Bounds from closed walks for the Hubbard model on a two-dimensional net with four-rings, 8-rings and four sites per cell at n = 1

Spin-½ electrons move on an infinite two-dimensional lattice with sites A, B, C and D in each cell. Each cell's bonds, with the far end's cell offset in brackets, are of four types:
  α: A–C
  β: B–D
  γ: C–D, B–A(0,1)
  δ: B–B(1,0), D–D(1,0)
Coordination numbers are 2 for A and C, and 4 for B and D.

  H = −Σ_bonds t T_ij + Σ_sites U d_i,

with T_ij = Σ_σ (c†_iσ c_jσ + h.c.), n_i = n_i↑ + n_i↓ and d_i = n_i↑ n_i↓. Here t = 1 and U = 3. There is n = 1 electron per site, and e is the ground-state energy per site. What do closed walks prove about e and ⟨d⟩?

Bounds are rounded outwards (lower ones down, upper ones up). Gaps come from the printed bounds.

The Langer–Mattis bound. The lattice is bipartite, so averaging over particle–hole conjugation makes every ⟨n_iσ⟩ = ½. Then b_iσ = (2n_i,−σ − 1)c_iσ has {b, b†} = 1 and ⟨{c, b†}⟩ = 0, so c and b obey Pauli's principle as two orbitals would. Since d = (c†b + b†c)/4 + n_σ/2, H is quadratic in them apart from U/4 per site, and a level ε of the hopping matrix gives the block [[ε, 0.375], [0.375, 0]] for each spin. Filling the negative levels gives
  e ≥ 0.75 − avg √(ε² + 0.5625),
where avg is the mean over that matrix's spectrum. The Fermi sea in a staggered magnetic field ±Δ has ⟨d_i⟩ = ¼ − m_i², m_i being its staggered shift of ⟨n_i↑⟩. With |U|m² ≥ 2Δm − Δ²/|U|,
  e ≤ 0.75 + Δ²/3 − avg √(ε² + Δ²).

At wave vector k the levels solve ε⁴ + (4 cos k₁)ε³ − (2 − 2 cos 2k₁)ε² − (8 cos k₁)ε − 2 cos k₂ − 2 cos 2k₁ = 0. Let w count the walks of j steps to each site. Then Σw², averaged over the start, is M_2j = avg ε^2j.
  From A (and likewise C), by j:
    1: 1 on B(0,−1), C. Σw² = 2.
    2: 2 on A; 1 on B(−1,−1), D(0,−1), D, B(1,−1). Σw² = 8.
    3: 5 on B(0,−1); 3 on C; 2 on D(−1,−1), D(1,−1); 1 on B(−2,−1), A(−1,0), D(−1,0), C(0,−1), B, A(1,0), D(1,0), B(2,−1). Σw² = 50.
    4: 10 on D(0,−1); 9 on B(−1,−1), B(1,−1); 8 on A; 6 on D; 3 on D(−2,−1), D(2,−1); 2 on C(−1,−1), B(−1,0), C(−1,0), C(1,−1), B(1,0), C(1,0); 1 on B(−3,−1), A(−2,0), D(−2,0), A(0,−1), A(0,1), A(2,0), D(2,0), B(3,−1). Σw² = 412.
    5: 36 on B(0,−1); 24 on D(−1,−1), D(1,−1); 14 on 3 sites; 11 on 6 sites; 4 on D(−3,−1), D(3,−1); 3 on 4 sites; 2 on 6 sites; 1 on 8 sites. Σw² = 3862.
  From B (and likewise D), by j:
    1: 1 on B(−1,0), D, A(0,1), B(1,0). Σw² = 4.
    2: 4 on B; 2 on D(−1,0), D(1,0); 1 on B(−2,0), A(−1,1), C, C(0,1), A(1,1), B(2,0). Σw² = 30.
    3: 9 on D; 8 on B(−1,0), B(1,0); 5 on A(0,1); 3 on D(−2,0), D(2,0); 2 on C(−1,0), C(1,0); 1 on B(−3,0), A(−2,1), C(−1,1), A, D(0,1), C(1,1), A(2,1), B(3,0). Σw² = 268.
    4: 30 on B; 22 on D(−1,0), D(1,0); 13 on B(−2,0), B(2,0); 10 on C; 9 on A(−1,1), A(1,1); 6 on C(0,1); 4 on D(−3,0), D(3,0); 3 on C(−2,0), C(2,0); 2 on 4 sites; 1 on 8 sites. Σw² = 2578.
    5: 84 on D; 74 on B(−1,0), B(1,0); 42 on D(−2,0), D(2,0); 36 on A(0,1); 24 on C(−1,0), C(1,0); 19 on B(−3,0), B(3,0); 14 on A(−2,1), A(2,1); 11 on 4 sites; 5 on D(−4,0), D(4,0); 4 on C(−3,0), C(3,0); 3 on 8 sites; 1 on 8 sites. Σw² = 25744.
Carried on to j = 6, this gives M_2 = (2 × 2 + 2 × 4)/4 = 3, M_4 = (2 × 8 + 2 × 30)/4 = 19, M_6 = (2 × 50 + 2 × 268)/4 = 159, M_8 = (2 × 412 + 2 × 2578)/4 = 1495, M_10 = 14803 and M_12 = 150643.

In x = ε², the square root has negative even derivatives and positive odd ones. So Gauss's quadrature overestimates its mean, and Radau's, with an extra node at x = 0, underestimates it.
  One Gauss node, at M_2: e ≥ 0.75 − √(3 + 0.5625) ≥ −1.1375.
  One Radau node, at M_4/M_2 = 19/3 with weight M_2²/M_4 = 9/19, and Δ = 1.1: 0.75 + 121/300 − (10/19) × 1.1 − (9/19)√(19/3 + 1.21) gives e ≤ −0.7265.
More nodes are zeros of the orthogonal polynomials P_(j+1) = εP_j − a_j P_(j−1), with a_j = 3, 10/3, 58/15, 351/145, 7870/3393, 355105/92079. Each sum is of weight × square root, and its bound is certified from unrounded values.
  Gauss, to M_6: 5x² − 51x + 58 = 0 at 1.30395 and 8.89605; 0.77660 × 1.36618 + 0.22340 × 3.07548 ≈ 1.74804, so e ≥ −0.9981.
  Radau, to M_8, Δ = 0.91: 29x² − 366x + 781 = 0 at 2.72016 and 9.90053; 0.29961 × 0.91000 + 0.54791 × 1.88368 + 0.15248 × 3.27546 ≈ 1.80417, so e ≤ −0.7781.
  Gauss, to M_10: 117x³ − 1748x² + 5919x − 3148 = 0 at 0.65186, 4.01955 and 10.26877; 0.53759 × 1.10198 + 0.33585 × 2.14057 + 0.12656 × 3.29109 ≈ 1.72784, so e ≥ −0.9779.
  Radau, to M_12, Δ = 0.88: 787x³ − 14793x² + 78119x − 102913 = 0 at 1.98427, 6.22376 and 10.58866; 0.23797 × 0.88000 + 0.51487 × 1.66092 + 0.14633 × 2.64540 + 0.10083 × 3.37091 ≈ 1.79156, so e ≤ −0.7834.
Walks of 16 steps give −0.9723 ≤ e ≤ −0.7845, and of 24 steps give −0.9707 ≤ e ≤ −0.7849, and of 32 steps give −0.9706 ≤ e ≤ −0.7850, in <0.1 s. By Radau's rule the lower formula is at most −0.9705.

Anderson's bound instead spreads one cell of H − μN over equivalent terms of an operator h on the sites B00 B10 D10 A11 C11 B20, numbered from 1, and takes its lowest level over all particle numbers. Sites are named by position, so B10 is site B of cell (1,0). The best weights, at μ = 1.5, round to
  h = −T_45 − T_23 − 2 T_24 − 2(T_12 + T_26)/2 + 5.07 d_4 + 0.93 d_5 + 6 d_2 − 2.54 n_4 − 0.46 n_5 − 3 n_2.
With 0, 1, 2, … electrons the lowest levels are about 0.00, −5.21, −8.77, −9.65, −10.317, −10.317, −10.317, −10.317, −10.317, −9.65, −8.76, −5.20, 0.00. The proved minimum gives e ≥ [−10.3169 + 1.5 × 4]/4 ≥ −1.0793.
Below, U varies, and the best bounds' gap is relative to |upper bound|.
U | Langer–Mattis | cluster | upper bound | gap
0.75 | −1.3074 | −1.5141 | −1.2712 | 2.8%
1.5 | −1.1751 | −1.3524 | −1.0921 | 7.6%
3 | −0.9706 | −1.0793 | −0.7850 | 24%
6 | −0.7039 | −0.7087 | −0.4618 | 52%
12 | −0.4376 | −0.3707 | −0.2444 | 52%
The cluster is better at U = 12. At large U the two formulas tend to −6/|U| and −3/|U|.

Thus, at U = 3, −0.9706 ≤ e ≤ −0.7850. The lower bound comes from walks of 32 steps, by a separate certificate that is not shown. Since e is concave in U with slope ⟨d⟩, the chord to U = 12 gives ⟨d⟩ ≥ (−0.3707 + 0.7850)/9 ≥ 0.046, and that to U = 0 gives ⟨d⟩ ≤ (−0.7850 + 1.4733)/3 ≤ 0.230. The bound −1.4733 at U = 0 is from the same Gauss rule. Uncertified, the lower formula's slope is 0.116, and a mean-field state with about the energy of the upper bound has 0.166.